A ground-state bootstrap for a spin-½ chain with XX, ZZ and Z terms

Each site n ∈ ℤ has a spin ½, with Pauli matrices Xₙ, Yₙ, Zₙ, and

H = Σₙ [XₙXₙ₊₁ + ZₙZₙ₊₁ − 0.5 Zₙ].

Without a trial state, bound ⟨ZₙZₙ₊₁⟩ and the energy per site, e, in every translation-invariant ground state.

Bounds are rounded outwards (lower ones down, upper ones up). Widths and percentages come from the printed bounds.

A ground state is stationary and no local operator A can lower its energy, so ⟨[H, A]⟩ = 0 and ⟨A†[H, A]⟩ ≥ 0. Here

[H, Xₙ] = 2i(−0.5Yₙ + Zₙ₋₁Yₙ + YₙZₙ₊₁),
[H, Yₙ] = 2i(0.5Xₙ + Xₙ₋₁Zₙ − Zₙ₋₁Xₙ − XₙZₙ₊₁ + ZₙXₙ₊₁),
[H, Zₙ] = 2i(−Xₙ₋₁Yₙ − YₙXₙ₊₁).

A semidefinite program over locally translation-invariant density matrices on three spins gives only ⟨ZₙZₙ₊₁⟩ ≥ −1. Each line adds one equation, or the real part of one inequality, rescaled and with its strings translated to the origin. It was picked for its gain and brevity, from up to 12 violated ones tried at that step. Its value at the previous optimum and the program's new bound follow. Any last steps that gained almost nothing are left out.
- A = Z₁ − 2Z₂ − iX₁Y₂: ⟨Z₁ − 12X₁X₂ − 4Y₁Y₂ − 4X₁X₃⟩ ≥ 4 (was 0.00), and now ⟨ZₙZₙ₊₁⟩ ≥ −0.967.

Starting afresh from ⟨ZₙZₙ₊₁⟩ ≤ 1:
- A = 2X₁ − iY₁Z₂: ⟨9Z₁ − 4X₁X₂ − 20Z₁Z₂ − 8Z₁Z₃⟩ ≥ 8 (was −28.00), and now ⟨ZₙZₙ₊₁⟩ ≤ 0.060.
- A = 2X₁X₂ + Y₁Y₂ − Z₁Z₂: ⟨Z₁ − 4X₁X₂ − 10Z₁Z₂ − 4X₁X₃ + 8Z₁Z₃⟩ ≥ 0 (was −7.91), and now ⟨ZₙZₙ₊₁⟩ ≤ −0.016.
- A = X₁Y₂: ⟨2Z₁ + X₁X₂ − Y₁Y₂ − 2X₁X₂Z₃ + 2X₁Z₂X₃ + 2Z₁Y₂Y₃⟩ = 0 (was 0.95), and now ⟨ZₙZₙ₊₁⟩ ≤ −0.024.
- A = X₁ − 2X₂ + iZ₁Y₂: ⟨5Z₁ − 4Y₁Y₂ − 12Z₁Z₂ − 4Z₁Z₃⟩ ≥ 4 (was 3.15), and now ⟨ZₙZₙ₊₁⟩ ≤ −0.042.

Starting afresh from e ≤ 1.716:
- A = X₁Y₂ + Y₁X₂ + iY₁Y₂: ⟨9Z₁ − 6X₁X₂ + 2Y₁Y₂ − 8Z₁Z₂ − 4Z₁Z₃ + 2X₁X₂Z₃ + 2Z₁X₂X₃ + 4Z₁Z₂Z₃⟩ ≥ 2 (was −26.12), and now e ≤ 0.621.
- A = 2Y₂ − iX₁Z₂ + Z₁Y₂: ⟨4Z₁ + 25X₁X₂ − 7Y₁Y₂ + 20Z₁Z₂ + 8X₁X₃ − 2X₁Z₂X₃ − 2Y₁Y₂Z₃ + 6Z₁X₂X₃ + 8Z₁Z₂Z₃⟩ ≤ −8 (was 34.08), and now e ≤ 0.104.
- A = X₁Y₂ + 2iY₁Y₂ + 2iZ₁Z₂: ⟨11Z₁ − 17X₁X₂ − Y₁Y₂ − 12Z₁Z₂ + 16X₁X₃ − 2X₁Z₂X₃ + 2Y₁Y₂Z₃ + 2Z₁X₂X₃ + 4Z₁Z₂Z₃⟩ ≥ 2 (was −16.97), and now e ≤ 0.005.

The state may be averaged over complex conjugation and over the Pauli strings that commute with H, which settles many equations. With the remaining ones that fit the window (for single strings A within it), and the inequalities of all A on k adjacent spins, the bounds are as follows. Widths are those of e, relative to the estimate |e| ≈ 1.28732 from the trial state below.

spins | k | equations | ⟨ZₙZₙ₊₁⟩ | e | width / |e| | time
3 | 2 | 2 | −0.959 to −0.121 | −1.430 to −0.728 | 55% | 0.09 s
4 | 3 | 10 | −0.854 to −0.344 | −1.417 to −1.013 | 31% | 0.2 s
5 | 3 | 44 | −0.802 to −0.383 | −1.338 to −1.066 | 21% | 0.6 s
6 | 3 | 184 | −0.790 to −0.418 | −1.338 to −1.101 | 18% | 9 s

A matrix-product state of bond dimension 32 has ⟨ZₙZₙ₊₁⟩ = −0.5704 and proves e ≤ −1.28732. On six spins:

conditions | ⟨ZₙZₙ₊₁⟩
equations only | −0.911 to 0.894
equations, k = 1 | −0.911 to 0.071
equations, k = 2 | −0.868 to −0.218
equations, k = 3 | −0.790 to −0.418
e ≤ −1.28732 only | −0.856 to −0.391
equations, k = 3, e ≤ −1.28732 | −0.736 to −0.468

The interval from commutators, of width 0.372, is 1.3 times narrower than the one from the trial energy, of width 0.465. On six spins positivity alone gives e ≥ −1.338, and commutators add nothing to these digits. Without a trial state, the best bounds are −0.790 ≤ ⟨ZₙZₙ₊₁⟩ ≤ −0.418 and −1.338 ≤ e ≤ −1.101. They come from the first table's row for six spins. The programs' certificates are not printed.